Pairing of 31 active electrons in shells of a spherical metal cluster: quasi-spin bounds

Above four frozen levels, the model keeps five levels (1f, 2p, 1g, 2d, 1h) at ε = 0, 1.1, 1.8, 3.4, 3.9 (in model units), with room for 7, 3, 9, 5, 11 time-reversed pairs. Of the 31 electrons, one in 2p stays unpaired (seniority 1), and its fixed energy 1.1 is left out. With p_j pairs in level j, and S₊ = Σ S_j₊ creating a pair in any state,
H = 2.2 p₂ + 3.6 p₃ + 6.8 p₄ + 7.8 p₅ − G S₊S₋, G = 0.2.
Bound the lowest energy E in this sector.

Bounds are rounded outwards (lower ones down, upper ones up), and the terms that go into them to the safe side. Gaps come from the printed numbers, unless stated otherwise.

Blocking leaves Ω = 7, 2, 9, 5, 11 places for 15 pairs. The levels are quasi-spins 7/2, 1, 9/2, 5/2, 11/2, with S_j₊S_j₋ = p_j(Ω_j − p_j + 1). The Fermi sea p = (7, 2, 6, 0, 0) gives E ≤ 26 − 0.2·(7·1 + 2·1 + 6·4) = 19.4. The total quasi-spin is ≤ 17, so its Casimir gives S₊S₋ ≤ 15·20 = 300 and E ≥ 26 − 0.2·300 = −34. The state φ that attains 300 fills each level to 15/34, and has energy (15/34)·156.6 − 60 ≤ 9.09.

Schur complement. The state φ draws 15 of 34 places without replacement, so its energy variance is (15·19/33)·[1026.76/34 − (156.6/34)²] ≤ 77.595. Orthogonal to φ the quasi-spin is ≤ 16, so S₊S₋ ≤ 14·19 and H ≥ 26 − 0.2·266 = −27.2. With φ's energy rounded down, the lower root of (9.088 − E)(−27.2 − E) = 77.595 gives E ≥ −29.23.

Cauchy–Schwarz. With weights w = 0.22, 0.08, 0.28, 0.15, 0.27 of sum 1, S₊S₋ ≤ Σ S_j₊S_j₋/w_j, so H ≥ Σ f_j(p_j) with convex f_j:
f₁ = −(0.2/0.22) p(8 − p), increments −6.36, −4.55, −2.73, −0.91, 0.91, 2.73, 4.55
f₂ = 2.2 p − (0.2/0.08) p(3 − p), increments −2.80, 2.20
f₃ = 3.6 p − (0.2/0.28) p(10 − p), increments −2.83, −1.40, 0.03, 1.46, …, 8.60
f₄ = 6.8 p − (0.2/0.15) p(6 − p), increments 0.13, 2.80, 5.47, 8.13, 10.80
f₅ = 7.8 p − (0.2/0.27) p(12 − p), increments −0.35, 1.13, 2.61, 4.10, …, 14.47
The 15 smallest increments end at 2.61 (next: 2.73) and give p = (5, 2, 4, 1, 3), so E ≥ −13.637 − 0.6 − 2.743 + 0.133 + 3.4 ≥ −13.45.

Barta. No off-diagonal element of H is positive, so E is at least the least local energy Hψ/ψ of any ψ > 0. With the amplitude Π x_j^p_j on each placement of the 15 pairs, Hψ/ψ = Σ 2ε_j p_j − G[15 + (Σ p_j/x_j)(Σ (Ω_j − p_j) x_j)]. For x = 1, 0.83, 0.63, 0.4, 0.37, the five lowest of the 1,151 fillings p and the highest are
(0, 0, 0, 5, 10): 112 − 0.2·(15 + 39.5271·14.7) ≥ −7.21
(7, 2, 6, 0, 0): 26 − 0.2·(15 + 18.934·7.96) ≥ −7.15
(7, 0, 8, 0, 0): 28.8 − 0.2·(15 + 19.699·8.36) ≥ −7.14
(7, 1, 7, 0, 0): 27.4 − 0.2·(15 + 19.316·8.16) ≥ −7.13
(0, 0, 0, 4, 11): 113 − 0.2·(15 + 39.73·14.73) ≥ −7.05
(4, 2, 0, 0, 9): 74.6 − 0.2·(15 + 30.734·11.41) ≥ 1.46
So E ≥ −7.21.

Two-level pieces. Write H as a sum of four pieces, each with one step of the spectrum and a share of G, so that E is at least the sum of their minima. With q pairs above level k, a piece is tridiagonal in q, for two quasi-spins that Perron–Frobenius makes maximal.
k | piece | quasi-spins | q | lowest ≥
1 | 2.2 q − 0.044 S₊S₋ | 7/2, 27/2 | 8 to 15 | 8.883
2 | 1.4 q − 0.036 S₊S₋ | 9/2, 25/2 | 6 to 15 | 1.998
3 | 3.2 q − 0.096 S₊S₋ | 9, 8 | 0 to 15 | −12.870
4 | 1 q − 0.024 S₊S₋ | 23/2, 11/2 | 0 to 11 | −4.384
Piece 1 has diagonal (10.252, 11.748, 13.42, 15.268, 17.292, 19.492, 21.868, 24.42) and off-diagonal −0.044·(√1197, √2160, √2805, √3072, √2925, √2352, √1365). Shifted by −8.883, its pivots are 1.37, 1.17, 0.970, 0.785, 0.829, 3.78, 11.8, 15 > 0.
Summing all four, E ≥ −6.38.

The projected BCS state (S₁₊ + 0.72 S₂₊ + 0.58 S₃₊ + 0.35 S₄₊ + 0.3 S₅₊)¹⁵|blocked⟩/15! has a squared norm of about 39.6, the t¹⁵ coefficient of (1 + t)⁷ (1 + 0.5184 t)² (1 + 0.3364 t)⁹ (1 + 0.1225 t)⁵ (1 + 0.09 t)¹¹. It has ⟨p⟩ ≈ 5.37, 1.25, 4.65, 1.37, 2.36 and, from unrounded values, Σ 2ε_j⟨p_j⟩ ≤ 47.207 and ⟨S₊S₋⟩ ≥ 246.6305, so E ≤ 47.207 − 0.2·246.6305 ≤ −2.119. Barta's least and greatest local energies Hψ/ψ for a converged ψ > 0 (1,151 components, 40 ms) give −2.135 ≤ E ≤ −2.134, with ⟨p⟩ ≈ 5.38, 1.26, 4.63, 1.35, 2.39. That upper bound is a gain of 21.534 on the sea, of which this projected state misses 0.070%.

The column G = 0.2 gives the gap from each lower bound above to −2.134, as a share of that gain. The other two use their own gains, and retuned, unrounded bounds.
method | G = 0.05 | G = 0.2 | G = 0.8 | time
Casimir | 1832% | 148% | 23% | <1 ms
Schur | 1846% | 126% | 9.8% | 1 ms
Cauchy–Schwarz | 402% | 53% | 27% | 90 ms
Barta | 273% | 24% | 0.99% | 50 ms
two-level pieces | 281% | 20% | 0.69% | 50 ms